Temple's bound for H₆⁵⁺ as a 3-pointed star

Nuclei 1–3 (charge 1) are at height z = 0, 1.2 from the z axis, at azimuths 0°, 120° and 240°; nuclei 4–6 (charge 1) are at height z = 0, 2.4 from the z axis, at azimuths 60°, 180° and 300°. They are held fixed. An electron in ℝ³, at distances r₁, …, r₆ from them, has H = −½Δ − 1/r₁ − … − 1/r₆ in atomic units. We enclose its ground energy E from a trial function's mean ⟨H⟩ and variance σ².

Bounds are rounded outwards (lower ones down, upper ones up), and gaps come from the printed numbers. Each basis's ⟨H⟩ and Eckart's numerator are rounded up, and ρ and Eckart's denominator down.

The point group D₃h makes the sites within {1–3} and {4–6} equivalent. The distances, which the sums use unrounded, are
site | to 1 | to 2 | to 3 | to 4 | to 5 | to 6 | others' charge/distance, summed | ⟨H⟩ in its 1s orbital
1 | 0 | 2.08 | 2.08 | 2.08 | 3.6 | 2.08 | 2.20 | −2.61
4 | 2.08 | 2.08 | 3.6 | 0 | 4.16 | 4.16 | 1.72 | −2.17

The ground state has no node, so the group leaves it unchanged, and all trial functions below are invariant too. If ρ is at most the next level of that symmetry, then ⟨(H−E)(H−ρ)⟩ ≥ 0, so E ≥ ⟨H⟩ − σ²/(ρ − ⟨H⟩) once ⟨H⟩ < ρ. Birman–Schwinger with N Sturmian shells on each of the 6 sites and a bounded tail certifies these floors under the first three such levels:
N | lowest | second | third | time
2 | −3.76 | −3.52 | −2.63 | 20 ms
4 | −3.02 | −2.16 | −1.52 | 10 ms
6 | −2.97 | −1.94 | −1.42 | 20 ms
8 | −2.96 | −1.91 | −1.40 | 40 ms
12 | −2.96 | −1.89 | −1.39 | 0.2 s
19 | −2.951 | −1.883 | −1.389 | 3.9 s
So take ρ = −1.89.

As a first trial function u, add up
e^(−0.12rᵢ²) + 10e^(−0.6rᵢ²) + 5e^(−4rᵢ²) for i = 1–3;
2e^(−0.6rᵢ²) + 2e^(−4rᵢ²) for i = 4–6.
With T = −½Δ and V = T − H, normalized u has ⟨T⟩ = 0.472, ⟨V⟩ = 3.350, ‖Tu‖² = 0.786, 2⟨Tu,Vu⟩ = 4.556 and ⟨V²⟩ = 12.427. So ⟨H⟩ is in [−2.879, −2.878] and σ² = ‖Hu‖² − ⟨H⟩² ≈ 0.786 − 4.556 + 12.427 − 8.287, from unrounded integrals, is at most 0.370, which gives E ≥ −2.879 − 0.370/0.988 ≥ −3.26.

Now give each site Gaussians with exponents 0.03×2.5ʲ, j = 0–31 for s, 1–10 for p, 1–6 for d and 2–4 for f, and keep their combinations of that symmetry; the interval integrals take 5.8 s. Temple uses the Ritz vector, and Lehmann's bound is Temple's maximized over the basis, which grows in j or in angular momentum, whichever gives the smaller σ². The split is the percentage of σ² within 0.1 of a site, from 0.1 to 1, and beyond 1 (uncertified).
basis | size | ⟨H⟩ | σ² ≤ | split | Temple | Lehmann | its gap/(−E)
s, j≤3 | 8 | −2.866 | 0.544 | 33/52/15 | −3.43 | −3.35 | 16%
s, j≤6 | 14 | −2.914 | 0.339 | 67/21/12 | −3.25 | −3.19 | 9.4%
s, j≤10 | 22 | −2.916 | 0.129 | 40/27/33 | −3.05 | −3.02 | 3.5%
sp, j≤10 | 42 | −2.9490 | 0.0539 | 88/8/4 | −3.000 | −2.997 | 1.6%
sp, j≤15 | 52 | −2.94901 | 0.0121 | 47/34/19 | −2.9605 | −2.9579 | 0.30%
spd, j≤15 | 76 | −2.94985 | 0.00562 | 92/5/3 | −2.9552 | −2.9548 | 0.17%
spd, j≤20 | 86 | −2.949850 | 0.00102 | 57/27/16 | −2.95082 | −2.95060 | 0.025%
spd, j≤25 | 96 | −2.949850 | 0.000586 | 25/47/28 | −2.95041 | −2.95018 | 0.011%
spdf, j≤25 | 108 | −2.9498753 | 0.000145 | 52/29/19 | −2.950013 | −2.949966 | 0.0031%
spdf, j≤31 | 120 | −2.9498753 | 9.64×10⁻⁵ | 28/44/28 | −2.949967 | −2.949921 | 0.0015%
In the last row Temple's bound is 9.64×10⁻⁵/1.06 ≈ 9.1×10⁻⁵ under ⟨H⟩, and beats the Sturmian floor −2.951.

Raising the top exponent from 27940 to 2.7×10⁶ divides σ² by 5.5 and lifts Temple's bound by 0.0044, while the unrounded ⟨H⟩ moves by 8×10⁻⁹. A missing cusp costs variance in proportion to (charge × ψ)² at the site. The best ψ has |ψ| = 0.38 at {1–3} and |ψ| = 0.12 at {4–6}, which, counting every site, predicts shares of 91% and 9%; within 0.1 of the sites, the row spd, j≤15 has 91% and 9%.

Leaving out some of the 120 functions moves the two unrounded bounds as follows:
left out | ⟨H⟩ rises by | Lehmann falls by
j>10 | 6.2×10⁻⁶ | 0.043
exponents up to 0.075 | 2.6×10⁻⁷ | 8.5×10⁻⁷
p | 0.00087 | 0.0048
d | 0.00073 | 0.0027
f | 2.5×10⁻⁵ | 0.00021
those on {1–3} | 0.058 | 0.10
those on {4–6} | 0.0059 | 0.0046

The second level's floor from N = 2, −3.52, is under E itself and can't serve as ρ. With ρ = −2.16 from N = 4, Temple's last gap would be 0.00012 in place of 9.1×10⁻⁵. Ignoring symmetry, ρ couldn't exceed the first excited level, about −2.412 (uncertified), which would widen the gap at least 1.9-fold. Lehmann's method with two levels under ρ = −1.39 gives E ≥ −2.949905. Its floor for the second level of this symmetry, with the second Ritz value, puts that level in [−1.881147, −1.881090], which is [1.068728, 1.068815] above E. By Eckart's inequality, at most (⟨H⟩ − E)/(ρ − E) ≤ 3.0×10⁻⁵/1.05 ≤ 2.9×10⁻⁵ of the last Ritz vector's squared norm lies outside the true state. Altogether −2.949905 ≤ E ≤ −2.9498753.